Two-electron density-matrix bounds for ZnF at 3.6 Å, (7e, 7o)

The bond is stretched from 1.78 to 3.6 Å. H is the Coulomb Hamiltonian of 7 electrons in the 7 natural orbitals of a ²A₁ CASSCF/cc-pVDZ solution, with 16 inner orbitals (9 a₁, 1 a₂, 3 b₁, 3 b₂) kept full. This finite model is defined by its integrals in double precision, and its lower bounds say nothing about the continuum.

Orbitals (C2v labels; outer means beyond the valence shells):
1 (b₁), 2 (b₂): F 2pπ
3 (a₁): Zn 4sσ
4 (a₁): F 2pσ
5 (a₁): Zn 4pσ
6 (b₁), 7 (b₂): outer F pπ

The determinant Φ with occupations |2221000⟩ and unpaired spins up lies at −1877.2176 hartree. E is H's lowest doublet eigenvalue, in millihartree (mEh) from there, and −E will be called the correlation energy. How closely does each positivity condition bound E, and what does it forbid?

Energy bounds are rounded outwards (lower ones down, upper ones up). The gaps and percentages that follow come from the printed numbers, and are rounded down where marked ≥.

⟨H⟩ is linear in the one- and two-electron density matrices (the moments), so its minimum under conditions that every state obeys is a lower bound, here certified in interval arithmetic. The minimizing moments are called the optimum. With annihilators a, occupations n = a†a and their total N, ⟨B†B⟩ ≥ 0 for any linear combination B of monomials aa (D), a†a† (Q) or a†a (G). For aaa (T1) or a†aa (T2), the three-electron terms cancel in ⟨B†B + BB†⟩ ≥ 0. With S_z = S = 1/2, the sum rules are ⟨X(N↑ − 4)⟩ = ⟨X(N↓ − 3)⟩ = ⟨XS₊⟩ = 0 for X = 1 or a†a. They fix 6 ↑↑, 12 ↑↓ and 3 ↓↓ electron pairs, and 3, 12 and 6 hole pairs. The 503 distinct moments fill blocks of these sizes.
operators | A₁ | A₂ | B₁ | B₂
D, Q, ΔS_z = 0 | 17 | 8 | 12 | 12
D, Q, ΔS_z = ±1 | 5 | 4 | 6 | 6
G, ΔS_z = 0 | 34 | 16 | 24 | 24
G, ΔS_z = ±1 | 17 | 8 | 12 | 12
T1, ΔS_z = ±1/2 | 39 | 36 | 36 | 36
T1, ΔS_z = ±3/2 | 7 | 12 | 8 | 8
T2, ΔS_z = ±1/2 | 138 | 108 | 122 | 122
T2, ΔS_z = ±3/2 | 39 | 36 | 36 | 36

H couples Φ by V = 77 mEh to a function with occupations |2201200⟩ that lies Δ = 447 above it, so those two alone reach about Δ/2 − √(V² + Δ²/4) = −13. Full CI (208 ²A₁ functions) gives a state Ψ with the leading weights |2221000⟩ 0.960, |2201200⟩ 0.028, |1121011⟩ 0.0047, |0221020⟩ 0.0026, |2021002⟩ 0.0026, |2202100⟩ 0.00051 and occupations 1.989, 1.989, 1.941, 1.000, 0.059, 0.011, 0.011. Ψ proves E ≤ −51.7556 and is numerically exact, so a lower bound's gap to that is its own slack. Among cheaper upper bounds, CISD (47 functions) gives −50.17, CISDT (123 functions) gives −50.43 and CISDTQ (185 functions) gives −51.7430, with excitations counted by orbital occupations.

In the ladder, Pauli caps each spin orbital at one electron. An eigenvalue is the least value of a condition's mean square over B with coefficients of norm 1, and the last column has those below −10⁻⁵ of the next two conditions, at each optimum.
conditions | E ≥ | gap | gap over −E | seconds | eigenvalues
D | −3695 | 3643.2444 | 7039% | 0.09 | Q −2.5, G −6.2
D+Pauli | −3343 | 3291.2444 | 6359% | 0.1 | Q −1.0, G −4.5
DQ | −548 | 496.2444 | 959% | 0.1 | G −0.98, T1 −0.38
DG | −55.55 | 3.7944 | 7.3% | 0.2 | Q −0.017, T1 −0.016
DQG | −53.634 | 1.8784 | 3.6% | 0.3 | T1 −0.0023, T2 −0.0044
DQG+T1 | −52.662 | 0.9064 | 1.8% | 0.6 | T2 −0.0042
DQG+T2 | −51.8030 | 0.0474 | 0.092% | 3.5 | T1 −0.00001
DQG+T1+T2 | −51.7996 | 0.0440 | 0.085% | 3.7 | –

D alone lets orbital 3 [Zn 4sσ] hold 3.39 electrons, and Pauli closes 9.7% of the D gap.

The D+Pauli optimum violates Q, for example on orbitals 3 [Zn 4sσ] and 5 [Zn 4pσ]. For B = a†₃↑a†₅↑, B†B = (1−n₃↑)(1−n₅↑) = 1 − n₃↑ − n₅↑ + n₃↑n₅↑ has the rounded mean 0.000 in Ψ, but −0.989 in that optimum. In all, Q closes 85% of the D+Pauli gap. Imposing this inequality alone gives E ≥ −2554, or 28% of the gain from Q. All of Q on these 2 orbitals gives E ≥ −1864, or 53% of that gain.

The DQ optimum violates G, for example on orbitals 1 [F 2pπ], 3 [Zn 4sσ] and 6 [outer F pπ]. Take B₁ = a†₃↑a₁↓ and B₂ = a†₃↑a₆↓.
rounded mean of | Ψ | DQ
B₁†B₁ = n₁↓(1−n₃↑) = n₁↓ − n₁↓n₃↑ | 0.029 | 0.109
B₂†B₂ = (1−n₃↑)n₆↓ = n₆↓ − n₃↑n₆↓ | 0.000 | −0.042
B₁†B₂ = (1 − n₃↑)a†₁↓a₆↓ | 0.000 | −0.200
The last column's −0.042 for B₂ is already impossible, and the cross term makes it worse. For B = B₁ + B₂, ⟨B†B⟩ = 0.109 − 0.042 − 2×0.200 = −0.333, against 0.029 in Ψ. In all, G closes 99.6% of the DQ gap. Imposing this 2×2 block alone gains next to nothing. All of G on these 3 orbitals gains next to nothing.

The DG optimum violates Q, for example on orbital 4 [F 2pσ]. For B = a†₄↑a†₄↓, B†B = (1−n₄↑)(1−n₄↓) = 1 − n₄↑ − n₄↓ + n₄↑n₄↓ has the rounded mean 0.000 in Ψ, but −0.004 in that optimum. In all, Q closes 50% of the DG gap. Imposing this inequality alone gives E ≥ −55.46, or 4.7% of the gain from Q.

The DQG optimum violates T1, for example on orbitals 1 [F 2pπ], 4 [F 2pσ], 5 [Zn 4pσ] and 6 [outer F pπ]. Take B₁ = a₆↓a₅↑a₁↑ and B₂ = a₆↑a₄↓a₁↑ (braces are anticommutators).
rounded mean of | Ψ | DQG
{B₁†, B₁} = n₁↑n₅↑n₆↓ + (1−n₁↑)(1−n₅↑)(1−n₆↓) = 1 − n₁↑ − n₅↑ − n₆↓ + n₁↑n₅↑ + n₁↑n₆↓ + n₅↑n₆↓ | 0.0025 | 0.0013
{B₂†, B₂} = n₁↑n₄↓n₆↑ + (1−n₁↑)(1−n₄↓)(1−n₆↑) | 0.0002 | −0.0004
{B₁†, B₂} = [n₁↑ + (1−n₁↑)]a†₅↑a†₆↓a₆↑a₄↓ = a†₅↑a†₆↓a₆↑a₄↓ | 0.0001 | 0.0016
The last column's −0.0004 for B₂ is already impossible, and the cross term makes it worse. For B = B₁ − B₂, ⟨B†B + BB†⟩ = 0.0013 − 0.0004 − 2×0.0016 = −0.0023, against 0.0025 in Ψ. In all, T1 closes 52% of the DQG gap. Imposing this 2×2 block alone gives E ≥ −53.631, or 0.3% of the gain from T1. All of T1 on these 4 orbitals gives E ≥ −53.596, or 3.9% of that gain.

The DQG optimum violates T2, for example on orbitals 4 [F 2pσ], 5 [Zn 4pσ] and 6 [outer F pπ]. Take B₁ = a†₆↑a₆↓a₅↓ and B₂ = a†₅↑a₅↓a₄↓.
rounded mean of | Ψ | DQG
{B₁†, B₁} = n₅↓(1−n₆↑)n₆↓ + (1−n₅↓)n₆↑(1−n₆↓) = n₆↑ − n₅↓n₆↑ + n₅↓n₆↓ − n₆↑n₆↓ | 0.0026 | 0.0014
{B₂†, B₂} = n₄↓(1−n₅↑)n₅↓ + (1−n₄↓)n₅↑(1−n₅↓) | 0.0002 | −0.0003
{B₁†, B₂} = −[n₅↓ + (1−n₅↓)]a†₅↑a†₆↓a₆↑a₄↓ = −a†₅↑a†₆↓a₆↑a₄↓ | −0.0001 | −0.0016
The last column's −0.0003 for B₂ is already impossible, and the cross term makes it worse. For B = B₁ + B₂, ⟨B†B + BB†⟩ = 0.0014 − 0.0003 − 2×0.0016 = −0.0021, against 0.0026 in Ψ. In all, T2 closes 97% of the DQG gap. Imposing this 2×2 block alone gives E ≥ −53.632, or 0.1% of the gain from T2. All of T2 on these 3 orbitals gives E ≥ −53.632, or 0.1% of that gain.

The DQG+T1 optimum violates T2, for example on orbitals 1 [F 2pπ], 4 [F 2pσ] and 6, 7 [outer F pπ]. Take B₁ = a†₄↓a₆↑a₄↑, B₂ = a†₇↓a₇↑a₁↑ and B₃ = a†₆↓a₆↑a₁↑, with {B₁†, B₂} = 0.
rounded mean of | Ψ | DQG+T1
{B₁†, B₁} = n₄↑(1−n₄↓)n₆↑ + (1−n₄↑)n₄↓(1−n₆↑) = n₄↓ − n₄↑n₄↓ + n₄↑n₆↑ − n₄↓n₆↑ | 0.005587 | 0.003894
{B₂†, B₂} = n₁↑n₇↑(1−n₇↓) + (1−n₁↑)(1−n₇↑)n₇↓ | 0.003089 | 0.003328
{B₃†, B₃} = n₁↑n₆↑(1−n₆↓) + (1−n₁↑)(1−n₆↑)n₆↓ | 0.000250 | 0.000197
{B₁†, B₃} = −[n₆↑ + (1−n₆↑)]a†₄↑a†₆↓a₄↓a₁↑ = −a†₄↑a†₆↓a₄↓a₁↑ | 0.000703 | 0.000763
{B₂†, B₃} = [n₁↑ + (1−n₁↑)]a†₆↓a†₇↑a₇↓a₆↑ = a†₆↓a†₇↑a₇↓a₆↑ | −0.000558 | −0.000621
For B = B₁ − B₂ − 4B₃, the last column gives ⟨B†B + BB†⟩ = 0.003894 + 0.003328 + 16×0.000197 − 8×0.000763 − 8×0.000621 = −0.000698, against 0.002588 in Ψ. In all, T2 closes 95% of the DQG+T1 gap. Imposing this 3×3 block alone gives E ≥ −52.657, or 0.6% of the gain from T2. All of T2 on these 4 orbitals gives E ≥ −52.611, or 5.9% of that gain.

The optima's moments, here and above, are uncertified. In this selection, n with no arrow counts both spins.
rounded mean of | Ψ | DQG+T1+T2 | DQG+T1 | DQG | DQ
n₁, n₂ | 1.989 | 1.989 | 1.987 | 1.982 | 1.642
n₃ | 1.941 | 1.941 | 1.936 | 1.936 | 1.126
n₄ | 1.000 | 1.000 | 1.008 | 1.017 | 1.252
n₅ | 0.059 | 0.059 | 0.061 | 0.061 | 0.945
n₆, n₇ | 0.011 | 0.011 | 0.011 | 0.011 | 0.196
a†₅↑a†₅↓a₃↓a₃↑ | −0.166 | −0.166 | −0.165 | −0.165 | −0.006
a†₆↑a†₆↓a₁↓a₁↑ | −0.051 | −0.051 | −0.054 | −0.056 | −0.144
a†₇↑a†₇↓a₁↓a₁↑ | −0.006 | −0.006 | −0.007 | −0.010 | −0.006

So −51.7996 ≤ E ≤ −51.7556. CISD provably holds at least 50.17/53.634 ≥ 93.5% of the correlation energy by DQG, and 50.17/51.7996 ≥ 96.8% by DQG+T1+T2.